Sturmian bounds for H₄³⁺ as a rhombus

Nuclei 1,2 (charge 1) are at height z = 0, 1.5 from the z axis, at azimuths 0° and 180°; nucleus 3 (charge 1) is at (0,0,3.6); nucleus 4 (charge 1) is at (0,0,−3.6). They are held fixed. An electron in ℝ³, at distances r₁, …, r₄ from them, has H = −½Δ − 1/r₁ − 1/r₂ − 1/r₃ − 1/r₄ in atomic units. We enclose its ground energy E.

Bounds are rounded outwards (lower ones down, upper ones up), and the ratios Mv/v up for E's lower bound and down for its upper one. Gaps and percentages of −E come from the printed bounds.

The point group D₂h makes the sites within {1,2} and {3,4} equivalent. The table gives the distances Rᵢⱼ, the potential of the other charges Zⱼ, and ⟨H⟩ (rounded up) in each nucleus's own 1s orbital. Distances, overlaps and matrices are shown rounded, but used unrounded.
site | to 1 | to 2 | to 3 | to 4 | Σ Zⱼ/Rᵢⱼ | 1s energy
1 | 0 | 3 | 3.9 | 3.9 | 0.846 | −1.34
3 | 3.9 | 3.9 | 0 | 7.2 | 0.652 | −1.15
Site 1 gives E ≤ −1.34, and merging all 4 units of charge gives E ≥ −8.

In the inner product of −½Δ + k²/2, k/rᵢ = Σₙ Pᵢₙ/n, where Pᵢₙ projects on the n² Sturmians of shell n about site i (hydrogen orbitals, all with exponent k). So H ≥ −k²/2 exactly when K = Σ ZᵢPᵢₙ/n is at most k (Birman–Schwinger). Past shell N, replacing 1/n by 1/(N+1) raises K and gives a lower bound on E, while replacing it by 0 gives an upper bound. As Σₙ Pᵢₙ = 1, either leaves a finite matrix.

For N = 1, K ≤ 2 + ½Σ ZᵢPᵢ₁, and that sum's nonzero eigenvalues are those of Mᵢⱼ = S(Rᵢⱼ)Zⱼ, with the overlap S(R) = (1+kR)e^(−kR). For a positive v, the top one lies between the least and greatest (Mv)ᵢ/vᵢ (Collatz–Wielandt). At k = 2.55, S(3) = 0.0041, S(3.9) = 0.00052 and the rest are under 0.0005. With v = 1 the greatest ratio is 1.006. So K ≤ 2 + 1.006/2 ≤ 2.55, and E ≥ −3.25125.
For the upper bound, K ≥ Σ ZᵢPᵢ₁. At k = 1.17, S(3) = 0.135, S(3.9) = 0.058 and S(7.2) = 0.0021. Here are M, with its columns summed over equivalent sites, and a v:
M | 1,2 | 3,4 | v | Mv/v
1 | 1.135 | 0.116 | 2 | 1.192
3 | 0.116 | 1.002 | 1 | 1.234
So K reaches 1.192 ≥ 1.17, and E ≤ −0.68445.

For N = 2, K ≤ 4/3 + Σ Zᵢ(2Pᵢ₁/3 + Pᵢ₂/6). The ground state is positive, hence symmetric, which leaves 6 functions: the 1s, the 2s and the 2p that points away from the centroid, each summed over equivalent sites and divided by the root of their number. With w = kR, overlaps along a bond are e^(−w) times −2w²/3 (1s, 2s), 1+w−2w²/3+w³/3 (2s, 2s), 2w(1+w)/3 (1s, facing 2p), w(1+w−w²)/3 (2s, facing 2p), 1+w−w³/3 (parallel 2pσ) and 1+w+w²/3 (2pπ). At k = 2.05, let G be the Gram matrix, and d be 2.05 − 4/3 divided by 2Zᵢ/3 or Zᵢ/6. Then G ≤ diag(d) proves K ≤ k.
G | 1s on 1,2 | 2s on 1,2 | 2p on 1,2 | 1s on 3,4 | 2s on 3,4 | 2p on 3,4 | d
1s on 1,2 | 1.015 | −0.054 | −0.063 | 0.006 | −0.029 | −0.030 | 1.075
2s on 1,2 | −0.054 | 1.127 | 0.134 | −0.029 | 0.092 | 0.091 | 4.3
2p on 1,2 | −0.063 | 0.134 | 1.150 | −0.012 | 0.038 | 0.046 | 4.3
1s on 3,4 | 0.006 | −0.029 | −0.012 | 1.000 | −6×10⁻⁵ | −6×10⁻⁵ | 1.075
2s on 3,4 | −0.029 | 0.092 | 0.038 | −6×10⁻⁵ | 1.000 | 0.0004 | 4.3
2p on 3,4 | −0.030 | 0.091 | 0.046 | −6×10⁻⁵ | 0.0004 | 1.000 | 4.3
diag(d) − G has the positive pivots 0.0597, 3.12, 3.07, 0.0739, 3.28 and 3.28, so E ≥ −2.10125.

More shells, with k tuned, give these bounds in interval arithmetic. Only functions invariant under D₂h are needed, as the ground state is positive.
N | functions | tail 4/(N+1) | lower | upper | gap/(−E) | time
1 | 2 | 2 | −3.14 | −0.70 | 168% | 10 ms
2 | 6 | 4/3 | −2.04 | −0.91 | 78% | 10 ms
3 | 14 | 1 | −1.65 | −1.15 | 34% | 10 ms
4 | 26 | 4/5 | −1.53 | −1.30 | 16% | 10 ms
6 | 68 | 4/7 | −1.473 | −1.425 | 3.3% | 20 ms
8 | 140 | 4/9 | −1.462 | −1.439 | 1.6% | 30 ms
12 | 406 | 4/13 | −1.4553 | −1.4480 | 0.50% | 0.1 s
16 | 888 | 4/17 | −1.4538 | −1.4505 | 0.23% | 0.8 s
20 | 1650 | 4/21 | −1.4533 | −1.4513 | 0.14% | 3.0 s
From N = 12 to 20 the gap falls like N^−2.5. The upper bound passes site 1's −1.34 by N = 6. An uncertified Ritz calculation in 208 Gaussians gives −1.4525.

A cut only misprices the weight beyond it. Here, uncertified, are the N = 20 trial state's weights ⟨Pᵢₙ⟩ in percent, the Gaussians' ⟨1/rᵢ⟩ = −∂E/∂Zᵢ, and the same derivative of the N = 2 lower bound.
site | n=1 | 2 | 3 | 4 | 5 | 6 | n>6 | ⟨1/rᵢ⟩ | at N=2
1 | 37.1 | 23.7 | 19.8 | 11.1 | 2.6 | 2.0 | 3.7 | 0.663 | 1.23
3 | 2.3 | 5.1 | 16.1 | 31.2 | 25.8 | 7.8 | 11.7 | 0.285 | 0.712
So ⟨−½Δ⟩ ≈ −1.452 + 2×0.663 + 2×0.285 ≈ 0.44. Cutting only some sites from 16 shells to 2 drops the lower bound from −1.454 to −1.792 for {3,4} (23% of −E) and −1.568 for {1,2} (7.9%).

Changing the charge of {3,4}, at N = 16:
charge | E
0.25 | [−1.0447, −1.0426]
0.5 | [−1.1789, −1.1762]
0.75 | [−1.3146, −1.3116]
1 | [−1.4538, −1.4505]
1.25 | [−1.6089, −1.6030]
1.5 | [−1.887, −1.851]
E is concave in it, with slope −2⟨1/r₃⟩. So the chords from 1 to 0.75 and 1.25 prove 0.27 ≤ ⟨1/r₃⟩ ≤ 0.317.